Two electrons in an elliptic quantum dot in a magnetic field

Two electrons in a trap with frequencies 1 and 2, and a magnetic field of cyclotron frequency 1.5, have the relative Hamiltonian H = p² + ¼[1.5625x² + 4.5625y²] − 0.75L + λ/r on ℝ², in oscillator units, with λ = 2 and L the angular momentum. E₁ ≤ E₂ ≤ … are its singlet levels that are even under inversion.

Bounds, including ρ, are rounded outwards (lower ones down, upper ones up), and the starting bound on E₅ is lowered by a further 0.001. Gaps come from the printed numbers.

At λ = 0 the modes have frequencies ½[√(3² + 1.5²) ∓ √(1² + 1.5²)], so the levels 0.77566(i + ½) + 2.57844(j + ½), with i + j even, begin with 1.6771 at (0, 0), 3.2284 at (2, 0), 4.7797 at (4, 0), 5.0312 at (1, 1) and 6.3310 at (6, 0). The tangent 2/r ≥ 3/1.66 − r²/1.66³ takes 0.87445 off each squared trap frequency, leaving modes 0.2689 and 2.3300. So E₁ ≥ 3.106 from 1.8072 + 0.5 × 0.2689 + 0.5 × 2.3300 and E₂ ≥ 3.644 from 1.8072 + 2.5 × 0.2689 + 0.5 × 2.3300.

Trial functions are rᵏ exp(ilθ) exp(−0.4r²), with θ the angle from the x axis and |l| ≤ k ≤ D, where the two lowest powers of l = 0 enter only as 1 + λr to keep ⟨H²⟩ finite. H sends rᵏ to (l² − k²)rᵏ⁻² + λrᵏ⁻¹ + (1.6k + 1.6 − 0.75l)rᵏ + (0.500625 − 0.75 cos²θ)rᵏ⁺², and between l = −2, 0 and 2, cos²θ has diagonal 1/2, 1/2, 1/2 and couplings 1/4 and 1/4.

Levels rise with λ, and if Eₙ₊₁ ≥ ρ, a state with mean η < ρ and variance σ² proves Eₙ ≥ η − σ²/(ρ − η). So start from E₅ ≥ 6.33, and raise λ while the Ritz value of E₄ (D = 28) stays under that.
λ | Ritz values just below η | η − σ²/(ρ − η) | from here on
1.5 | 3.37, 4.27, 5.48 | 6.2432 − (2.2×10⁻¹⁰)/(6.33 − 6.2432) | E₄ ≥ 6.243

At λ = 2, take ρ = 6.243. On the lowest three Ritz vectors, each negative eigenvalue μ of H − ρ against (H − ρ)² gives one of Lehmann's lower bounds ρ + 1/μ, from E₃ down. E₁'s gap is relative to its Coulomb shift 2.07.
D | functions | E₃ | E₂ | E₁ | σ² for E₁ | gap | time
4 | 12 | [4.66, 6.47] | [3.75, 4.74] | ≤ 3.767 | 0.064 | – | 9 ms
6 | 24 | [4.74, 5.96] | [3.94, 4.65] | [3.695, 3.749] | 0.014 | 2.6% | 10 ms
8 | 40 | [5.29, 5.78] | [4.604, 4.629] | [3.7449, 3.7462] | 0.0022 | 0.063% | 20 ms
12 | 84 | [5.684, 5.716] | [4.62338, 4.62381] | [3.745748, 3.745764] | 3.6×10⁻⁵ | 0.00077% | 40 ms
16 | 144 | [5.71203, 5.71291] | [4.6237264, 4.6237330] | [3.74575949, 3.74575965] | 3.8×10⁻⁷ | 7.7×10⁻⁶% | 70 ms
24 | 312 | [5.71286206, 5.71286226] | [4.623732060, 4.623732062] | [3.745759616, 3.745759617] | 2.4×10⁻¹¹ | 4.8×10⁻⁸% | 0.20 s
Neither 3.2284 nor 3.644 could have served as Temple's ρ for E₁. E₁'s trial state has weights 0.0002, 0.0147, 0.6197, 0.3095, 0.0495, 0.0057, 0.0006 in l = −4, −2, 0, 2, 4, 6, 8, and under 0.0001 in each other l.